Bounds on the spin states of a dimer of face-sharing t₂g ions with two electrons

The cluster has six orbitals and two electrons, with model parameters in eV:
- ion A: orbitals a, e and e′ at ε = 0, with a raised by 0.3; U = 2, J = 0.3
- ion B: orbitals a, e and e′ at ε = −2, with a raised by 0.3; U = 2, J = 0.3
Each atom has Σ εᵢnᵢ + U Σ nᵢ↑nᵢ↓, plus Kanamori's (U − 5J/2)nᵢnⱼ − 2J Sᵢ·Sⱼ + J(c†ᵢ↑c†ᵢ↓cⱼ↓cⱼ↑ + h.c.) for each pair of its orbitals. The hopping −t Σσ (c†ᵢσ cⱼσ + h.c.) has t = 0.8 for A(a)–B(a); t = −0.2 for A(e)–B(e) and A(e′)–B(e′).

E(S) is this finite model's lowest energy with total spin S, measured from −2.9 eV, the rounded minimum without hopping. Which spin is lowest, and how much of the Hilbert space does a proof need?

Bounds are rounded outwards (lower ones down, upper ones up). Unless stated otherwise, differences and percentages come from the printed numbers, and those marked ≤ are rounded up.

Write n(s) for an atom with n electrons and spin s. The atomic multiplets used below are
- A: 0(0) at 0; 1(1/2) at 0 and 0.3; 2(1) at 1.4; 2(0) at 1.7, 2 and 2.9
- B: 0(0) at 0; 1(1/2) at −2 and −1.7; 2(1) at −2.6; 2(0) at −2.3, −2 and −1.1

Sort the states of spin S into classes by the multiplet on each atom. If a state's parts have lengths xₖ, then ⟨H⟩ ≥ Σ fₖxₖ² − 2Σ τₖₗxₖxₗ, where fₖ is class k's atomic energy and τₖₗ, for l < k, is the norm of the hopping between two classes. So this comparison matrix's lowest eigenvalue bounds E(S) from below. H also conserves the parity of the electron count in each of {A(a), B(a)}, {A(e), B(e)} and {A(e′), B(e′)}, so each parity sector can have its own matrix, and E(S) is at least the least of their bounds. Numerically a lowest state lies in (even, even, even) for S = 0 and (odd, odd, even) for S = 1. There the matrix has eight classes for S = 0 and four classes for S = 1.

class | A B | f | τ to earlier rows, S = 0 | τ to earlier rows, S = 1 | x² at the bound, S = 1 | true weight
1 | 0(0) 2(1) | 0.3 | no such state | – | 0.730 | 0.730
2 | 0(0) 2(0) | 0.6 | – | no such state | – | –
3 | 0(0) 2(0) | 0.9 | – | no such state | – | –
4 | 1(1/2) 1(1/2) | 0.9 | 0.283 to 2, 0.231 to 3 | no such state | – | –
5 | 1(1/2) 1(1/2) | −1.7 + 2.9 = 1.2 | no such state | 0.200 to 1 | 0.023 | 0.023
6 | 1(1/2) 1(1/2) | 0.3 − 2 + 2.9 = 1.2 | no such state | 0.800 to 1 | 0.245 | 0.245
7 | 1(1/2) 1(1/2) | 1.5 | 0.653 to 3 | no such state | – | –
8 | 0(0) 2(0) | 1.8 | 0.163 to 4, 0.924 to 7 | no such state | – | –
9 | 2(1) 0(0) | 4.3 | no such state | 0.800 to 5, 0.200 to 6 | 0.002 | 0.002
10 | 2(0) 0(0) | 4.6 | 0.283 to 4 | no such state | – | –
11 | 2(0) 0(0) | 4.9 | 0.231 to 4, 0.653 to 7 | no such state | – | –
12 | 2(0) 0(0) | 5.8 | 0.163 to 4, 0.924 to 7 | no such state | – | –

With their entries unrounded, the matrices' lowest eigenvalues are at least 0.0689 and −0.1991. Next, keep all states below a cut in f. Alone they give an upper bound. Keeping their coupling to the rest, whose own block is replaced by floors from its comparison matrix, gives a lower bound. For S = 1 the cuts keep 7 and 12 of 15 states. The last row is a verified diagonalization, and the others took 0.08 s in all.

method | E(0) | E(1)
classes by charge alone | ≥ −0.507 | ≥ −0.531
classes by multiplet | ≥ −0.185 | ≥ −0.200
classes by multiplet and parity | ≥ 0.068 | ≥ −0.200
cut at 1 eV | [0.085, 0.430] | [−0.200, −0.081]
cut at 3 eV | [0.151, 0.212] | [−0.200, −0.189]
all states | [0.1512, 0.1513] | [−0.1991, −0.1990]

For S = 1 the multiplet bound in the sector shown is tight to 10⁻⁶ eV before rounding. The ground state is a triplet, and the singlet is 350.2 to 350.4 meV higher. Given its upper bound, the rows down to classes by multiplet already exclude the other spin shown.

With every hopping scaled, the bound by multiplet and parity and a numerical eigenvector give these brackets.

factor | E(0) | E(1) | width/|E(1)|
0.25 | [0.58334, 0.58411] | [−0.00553, −0.00552] | ≤0.19%
0.5 | [0.527, 0.544] | [−0.02182, −0.02181] | ≤0.05%
1.5 | [−0.606, −0.505] | [−0.59316, −0.59315] | ≤0.01%
2 | [−1.333, −1.212] | [−1.01181, −1.01180] | ≤0.01%